A particle in a polyiamond of 27 triangles

·· ·· ▲A ·· ▲B ·· ·· ··
▼C ▲D ▼E ▲F ▼G ▲H ·· ··
▲I ▼J ▲K ▼L ▲M ▼N ▲O ▼P
·· ▲Q ▼R ▲S ▼T ▲U ▼V ▲W
·· ▼X ▲Y ▼Z ·· ▼a ·· ··

These equilateral triangles of side 1 are joined along their common edges. Bound the lowest eigenvalue λ₁ of the continuum −∇² with hard walls. Which corners limit the accuracy?

Bounds are rounded outwards (lower ones down, upper ones up), and the tabulated levels μ are rounded down. Gaps come from the printed bounds.

The area is 27√3/4, so Faber–Krahn gives λ₁ ≥ 1.554. Along the three lattice directions, chord lengths ℓ are at most (4, 4, 4) in K, L, M, N, R, S and T; (4, 4, 3) in F, G, H, J, O, U and V; (4, 3, 3) in D and E. Each chord costs at least π²/ℓ², |∇ψ|² is 2/3 of the three squared derivatives' sum, and no triangle, listed or not, has a smaller Σ1/ℓ² than the first, so λ₁ ≥ (2π²/3)(1/16 + 1/16 + 1/16) ≥ 1.233.

Crouzeix–Raviart functions are linear on each triangle and match only at edge midpoints. Their lowest level μ obeys μu = 16u − 4s, where s sums u over the other edges of an edge's two triangles. By Collatz–Wielandt, the largest s/u for any positive u on the 31 inner edges bounds μ from below:

edge | u | s | s/u ≤
AE | 29 | 44 + 58 = 102 | 3.518
BG | 25 | 55 + 35 = 90 | 3.600
CD | 25 | 44 + 46 = 90 | 3.600
DE | 44 | 29 + 25 + 46 + 58 = 158 | 3.591
DJ | 46 | 25 + 44 + 31 + 65 = 165 | 3.587
EF | 58 | 29 + 44 + 55 + 80 = 208 | 3.587
FG | 55 | 25 + 58 + 80 + 35 = 198 | 3.600
FL | 80 | 58 + 55 + 85 + 90 = 288 | 3.600
GH | 35 | 25 + 55 + 45 = 125 | 3.572
HN | 45 | 35 + 75 + 52 = 162 | 3.600
IJ | 31 | 46 + 65 = 111 | 3.581
JK | 65 | 46 + 31 + 85 + 71 = 233 | 3.585
KL | 85 | 80 + 65 + 71 + 90 = 306 | 3.600
KR | 71 | 65 + 85 + 41 + 62 = 253 | 3.564
LM | 90 | 80 + 85 + 75 + 83 = 323 | 3.589
MN | 75 | 45 + 90 + 83 + 52 = 270 | 3.600
MT | 83 | 90 + 75 + 70 + 64 = 299 | 3.603
NO | 52 | 45 + 75 + 26 + 41 = 187 | 3.597
OP | 26 | 52 + 41 = 93 | 3.577
OV | 41 | 52 + 26 + 45 + 24 = 147 | 3.586
QR | 41 | 71 + 14 + 62 = 147 | 3.586
QX | 14 | 41 + 8 = 49 | 3.500
RS | 62 | 71 + 41 + 70 + 41 = 223 | 3.597
ST | 70 | 83 + 62 + 41 + 64 = 250 | 3.572
SZ | 41 | 62 + 70 + 14 = 146 | 3.561
TU | 64 | 83 + 70 + 45 + 31 = 229 | 3.579
UV | 45 | 41 + 64 + 31 + 24 = 160 | 3.556
Ua | 31 | 64 + 45 = 109 | 3.517
VW | 24 | 41 + 45 = 86 | 3.584
XY | 8 | 14 + 14 = 28 | 3.500
YZ | 14 | 41 + 8 = 49 | 3.500

So μ ≥ 16 − 4×299/83 = 132/83, from MT. Liu's bound 1/λ₁ ≤ 1/μ + (0.1893h)² allows for what such functions miss on triangles of side h. With h = 1 it gives λ₁ ≥ 1.504. From above, take a continuous piecewise linear ψ with these values on the lattice with h = 1/2, where dots lie on the wall:

             ·       ·
           ·   ·   ·   ·
 ·   ·   ·   3   ·   3   ·
   ·   3   7   9  10   7   ·
     ·   7  13  16  15   9   ·   ·   ·
   ·   3  10  17  19  16   9   3   ·
 ·   ·   ·  12  17  17  13   7   ·
       ·   6  12  12  10   7   3   ·
     ·   3   6   6   ·   3   ·   ·   ·
       ·   2   3   ·   ·   ·
         ·   ·   ·       ·

With Σψ² = 3716 and Σψψ′ = 9579 over neighbouring pairs, λ₁ ≤ 32(11148 − 9579)/(11148 + 9579) ≤ 2.423. On finer meshes, the same two methods give:

h | edges | μ | lower | upper | gap/upper | time
1/2 | 143 | 1.945 | 1.911 | 2.415 | 21% | 9 ms
1/4 | 610 | 2.0625 | 2.053 | 2.239 | 8.3% | 20 ms
1/8 | 2516 | 2.1098 | 2.107 | 2.180 | 3.3% | 40 ms
1/16 | 10216 | 2.129 | 2.128 | 2.158 | 1.4% | 0.4 s (also bounding λ₂ to λ₅)

The finest mesh also proves λ₂ ≥ ρ = 4.7. For a normalized trial state u of energy Λ < ρ and a field σ with div σ = −Λu, let η² = ∫|σ − ∇u|². Lehmann–Goerisch gives 1/λ₁ ≤ 1/Λ + ρη²/(Λ²(ρ − Λ)).

degree | triangles | η² | lower | upper Λ | gap/upper | time
2 | 108 | 0.0548 | 2.083 | 2.181 | 4.5% | 10 ms
4 | 108 | 0.014 | 2.126 | 2.152 | 1.2% | 20 ms
2 | 260, graded | 0.00735 | 2.135 | 2.1494 | 0.67% | 20 ms
4 | 412, graded | 6.6×10⁻⁵ | 2.14286 | 2.14299 | 0.0061% | 60 ms

At a corner of angle θ, ψ grows as r to the power 180°/θ. With degree 4 and no grading, the small triangles that touch singular corners hold these shares of η²:

corner shared by | angle | exponent | share
IJKQR | 300° | 3/5 | 34.1%
STUZa | 300° | 3/5 | 33.2%
ABEFG | 300° | 3/5 | 23.0%
HNOP | 240° | 3/4 | 3.4%
CDIJ | 240° | 3/4 | 1.6%
ACDE | 240° | 3/4 | 1.5%
UVWa | 240° | 3/4 | 1.5%
OPVW | 240° | 3/4 | 1.4%
the other three together | – | – | <0.1%

The rest of the mesh holds 0.3%.